Model of an ion on sidebands of two modes with a Stark term: lowest level of a sector

A doublet (σz = ±1, σ₊ = σ₋† = |↑⟩⟨↓|) couples to untruncated oscillators a and b. In units of a's quantum,
H = a†a + 2b†b + σz − 0.1σz a†a + 0.2(a²σ₊ + a†²σ₋) + 0.2(b†σ₊ + bσ₋).
Enclose the lowest energy E among the states that H connects to |0,0,↓⟩ (no quanta in a, none in b).

Bounds and percentage ranges are rounded outwards (lower ends down, upper ends up). Gaps, misses and percentage errors come from the printed numbers.

a²σ₊ annihilates |0,0,↓⟩, and b†σ₊ and a†²σ₋ alternately generate |0,0,↓⟩, |0,1,↑⟩, |2,1,↓⟩, |2,2,↑⟩, |4,2,↓⟩, …. In this chain d(n) = ⟨n|H|n⟩ and β(n) = ⟨n−1|H|n⟩², counting sites from 0.
|2j,j,↓⟩: d(2j) = 2j + 2j − 1 + 0.1(2j) = 4.2j − 1, β(2j) = 0.04(2j)(2j−1).
|2j,j+1,↑⟩: d(2j+1) = 2j + 2(j+1) + 1 − 0.1(2j) = 3.8j + 3, β(2j+1) = 0.04(j+1).
Thus d = −1, 3, 3.2, 6.8, 7.4, 10.6, 11.6, 14.4, … and β = 0, 0.04, 0.08, 0.08, 0.48, 0.12, 1.2, 0.16, ….

For any weight q > 0, a link can lower the energy by at most qψ(n)² + (β/q)ψ(n−1)², by a completed square. So H ≥ diag R, with R(n) = d(n) − q(n) − β(n+1)/q(n+1) and q(0) = 0. The weights q(2j) = 2j and q(2j+1) = 3.2(j+1) give
R(2j) = 4.2j − 1 − 2j − 0.0125 = 2.2j − 1.0125,
R(2j+1) = 3.8j + 3 − 3.2(j+1) − 0.04(2j+1) = 0.52j − 0.24.
So R = −1.0125, −0.24, 1.1875, 0.28, 3.3875, … and E ≥ R(0) = −1.0125.

Now keep sites 0 to 3 exact. For the tail, q(2j) = 2(2j) and q(2j+1) = 2(j+1) give
R(2j) = 4.2j − 1 − 2(2j) − 0.02 = 0.2j − 1.02,
R(2j+1) = 3.8j + 3 − 2(j+1) − 0.02(2j+1) = 1.76j + 0.98.
Beyond site 3, R(n) ≥ R(4) = −0.62 ≥ x = −1.0102, so there the pivots of H − x, eliminated inwards by p(n) = d(n) − x − β(n+1)/p(n+1), are at least q(n). From q(4) = 8, rounding down:
p(3): 7.8102 − 0.48/8 → 7.7502
p(2): 4.2102 − 0.08/7.7502 → 4.1998
p(1): 4.0102 − 0.08/4.1998 → 3.9911
p(0): 0.0102 − 0.04/3.9911 → 0.0001
All are positive, so E ≥ −1.0102. The state ψ = (20, −1) has Σψ² = 401 and Σdψ² = −400 + 3 = −397, and the links subtract 2(20√0.04) ≥ 8, so ⟨H⟩ ≤ (−397 − 8)/401 ≤ −1.0099.

The coupling lowers the level by S = d(0) − E ≈ 0.0100. Each row is a separate certificate, whose pivots keep more digits than the worked ones.
last site kept | lower (pivots) | upper (chain cut there) | gap/S | time
1 | −1.010025 | −1.009975 | 0.0050 | 3 ms
2 | −1.01002273 | −1.01002249 | 2.4e-5 | 3 ms
3 | −1.0100226170 | −1.0100226160 | 1.0e-7 | 3 ms

The bound −1.0125 misses by 25% of S, of which 79% is ⟨R⟩ − R(0) and 21% the dropped squares. Uncertified, ⟨a†a⟩ ≈ 2.28e-5, ⟨b†b⟩ ≈ 0.00252 and ⟨σz⟩ ≈ −0.995.

Second-order perturbation theory about site 0 gives −1 − 0.04/4 ≈ −1.01000000000, which is too high by 0.23% of S. Fourth order adds (0.04/4²)(0.04/4 − 0.08/4.2) ≈ −0.00002261905, and the sum, −1.01002261905, is too low by 2.0e-5% to 3.1e-5% of S.

With the couplings scaled by λ, new round weights, and the miss and S taken from each row's upper bound:
λ | bound from the least R | E | its miss/S
0.25 | −1.001000 | [−1.000626, −1.000625] | 60%
0.5 | −1.003125 | [−1.002502, −1.002501] | 25%
1.5 | −1.03000 | [−1.02262, −1.02261] | 33%
2 | −1.05000 | [−1.04037, −1.04036] | 24%
3 | −1.1125 | [−1.0919, −1.0918] | 23%